Local energies for the spin-1/2 XXZ model on a graph of six sites and six bonds

The bonds ⟨ij⟩ are 1–2, 2–3, 3–4, 3–5, 4–5, 5–6. H = Σ J [Δ SᵢᶻSⱼᶻ − SᵢˣSⱼˣ − SᵢʸSⱼʸ], in the sector whose total Sᶻ is N below its maximum. Enclose the lowest eigenvalue E₀ for
  (a) N = 3; J = 4; Δ = 1
  (b) N = 3; J = 8 on 3–5, 16 on 1–2, 3–4 and 4 elsewhere; Δ = 1

Bounds are rounded outwards (lower ones down, upper ones up). Percentages come from the rounded numbers as printed.

(a) No off-diagonal element is positive, so by Perron–Frobenius some ground state is nonnegative and has every symmetry. Up to flipping all spins, the amplitudes (with their weights) are ψ₁ on ↓↓↓↑↑↑ (2), ψ₂ on ↓↓↑↓↑↑ (2), ψ₃ on ↓↓↑↑↓↑ (2), ψ₄ on ↓↓↑↑↑↓ (2), ψ₅ on ↓↑↓↓↑↑ (2), ψ₆ on ↓↑↓↑↓↑ (2), ψ₇ on ↓↑↓↑↑↓ (2), ψ₈ on ↓↑↑↓↓↑ (2), ψ₉ on ↓↑↑↓↑↓ (2), ψ₁₀ on ↓↑↑↑↓↓ (2). The weight w counts the configurations that share an amplitude. H is symmetric for the squared norm Σ wψ², and ⟨H⟩ = Σ wψ(Hψ)/Σ wψ². On the amplitudes, H acts as
  (Hψ)₁ = 2ψ₁ − 2ψ₂ − 2ψ₃
  (Hψ)₂ = −2ψ₁ − 2ψ₃ − 2ψ₅
  (Hψ)₃ = −2ψ₁ − 2ψ₂ − 2ψ₃ − 2ψ₄ − 2ψ₆
  (Hψ)₄ = −2ψ₃ + 2ψ₄ − 2ψ₇
  (Hψ)₅ = −2ψ₂ − 2ψ₅ − 2ψ₆ − 2ψ₈ − 2ψ₁₀
  (Hψ)₆ = −2ψ₃ − 2ψ₅ − 4ψ₆ − 2ψ₇ − 2ψ₈ − 2ψ₉
  (Hψ)₇ = −2ψ₄ − 2ψ₆ − 4ψ₇ − 2ψ₈ − 2ψ₉ − 2ψ₁₀
  (Hψ)₈ = −2ψ₅ − 2ψ₆ − 2ψ₇ − 2ψ₈ − 2ψ₉
  (Hψ)₉ = −2ψ₆ − 2ψ₇ − 2ψ₈ − 2ψ₉ − 2ψ₁₀
  (Hψ)₁₀ = −2ψ₅ − 2ψ₇ − 2ψ₉
The row sums are −2, −6, −10, −2, −10, −14, −14, −10, −10, −6, so E₀ ≥ −14 (Gershgorin).

For any positive ψ, the lowest level is a weighted average of the entry-by-entry ratios Hψ/ψ, as the overlap of ψ with that nonnegative ground state shows. So the least ratio is a lower bound (Barta), while ⟨H⟩ is an upper bound. ψ = (1, 2, 2, 1, 3, 4, 4, 3, 3, 2) gives Hψ = (−6, −12, −20, −10, −28, −46, −42, −34, −32, −20), with ratios of about −6, −6, −10, −10, −9.33, −11.5, −10.5, −11.33, −10.67, −10. The least gives E₀ ≥ −23/2 = −11.5, and ⟨H⟩ = (−12 − 48 − 80 − 20 − 168 − 368 − 336 − 204 − 192 − 80)/(2 + 8 + 8 + 2 + 18 + 32 + 32 + 18 + 18 + 8) = −754/73 ≤ −10.3287.

ψ = (2, 4, 7, 4, 11, 20, 18, 15, 14, 8) gives Hψ = (−18, −40, −74, −42, −116, −210, −194, −156, −150, −86), with ratios of about −9, −10, −10.57, −10.5, −10.55, −10.5, −10.78, −10.4, −10.71, −10.75. The least gives E₀ ≥ −97/9 ≥ −10.7778, and ⟨H⟩ = (−72 − 320 − 1036 − 336 − 2552 − 8400 − 6984 − 4680 − 4200 − 1376)/(8 + 32 + 98 + 32 + 242 + 800 + 648 + 450 + 392 + 128) ≤ −10.5851.

Hence −10.7778 ≤ E₀ ≤ −10.5851, a gap of 2.9% of the trial energy's depth below the best unsymmetrized configuration (at −4). Numerically (uncertified) E₀ ≈ −10.5892, so the lower bound has 98% of the slack.

(b) Now
  (Hψ)₁ = ψ₁ − 8ψ₂ − 4ψ₃
  (Hψ)₂ = −8ψ₁ + ψ₂ − 2ψ₃ − 2ψ₅
  (Hψ)₃ = −4ψ₁ − 2ψ₂ + 3ψ₃ − 2ψ₄ − 2ψ₆
  (Hψ)₄ = −2ψ₃ + 9ψ₄ − 2ψ₇
  (Hψ)₅ = −2ψ₂ − 3ψ₅ − 2ψ₆ − 4ψ₈ − 8ψ₁₀
  (Hψ)₆ = −2ψ₃ − 2ψ₅ − 9ψ₆ − 2ψ₇ − 8ψ₈ − 8ψ₉
  (Hψ)₇ = −2ψ₄ − 2ψ₆ − 11ψ₇ − 8ψ₈ − 8ψ₉ − 4ψ₁₀
  (Hψ)₈ = −4ψ₅ − 8ψ₆ − 8ψ₇ − 9ψ₈ − 2ψ₉
  (Hψ)₉ = −8ψ₆ − 8ψ₇ − 2ψ₈ − 7ψ₉ − 2ψ₁₀
  (Hψ)₁₀ = −8ψ₅ − 4ψ₇ − 2ψ₉ − ψ₁₀
The row sums are −11, −11, −7, 5, −19, −31, −35, −31, −27, −15, so E₀ ≥ −35.

ψ = (1, 1, 1, 1, 2, 6, 6, 6, 5, 2) gives Hψ = (−11, −13, −17, −5, −60, −160, −176, −168, −147, −52), with ratios of about −11, −13, −17, −5, −30, −26.67, −29.33, −28, −29.4, −26. The least gives E₀ ≥ −30, and ⟨H⟩ = (−22 − 26 − 34 − 10 − 240 − 1920 − 2112 − 2016 − 1470 − 208)/(2 + 2 + 2 + 2 + 8 + 72 + 72 + 72 + 50 + 8) = −4029/145 ≤ −27.7862.

ψ = (1, 1, 2, 2, 6, 15, 17, 16, 14, 6) gives Hψ = (−15, −23, −34, −20, −162, −425, −485, −452, −398, −150), with ratios of about −15, −23, −17, −10, −27, −28.33, −28.53, −28.25, −28.43, −25. The least gives E₀ ≥ −485/17 ≥ −28.5295, and ⟨H⟩ = (−30 − 46 − 136 − 80 − 1944 − 12750 − 16490 − 14464 − 11144 − 1800)/(2 + 2 + 8 + 8 + 72 + 450 + 578 + 512 + 392 + 72) ≤ −28.0935.

Hence −28.5295 ≤ E₀ ≤ −28.0935, a gap of 2.6% of the trial energy's depth below the best unsymmetrized configuration (at −11). Numerically E₀ ≈ −28.1799, so the lower bound has 80% of the slack.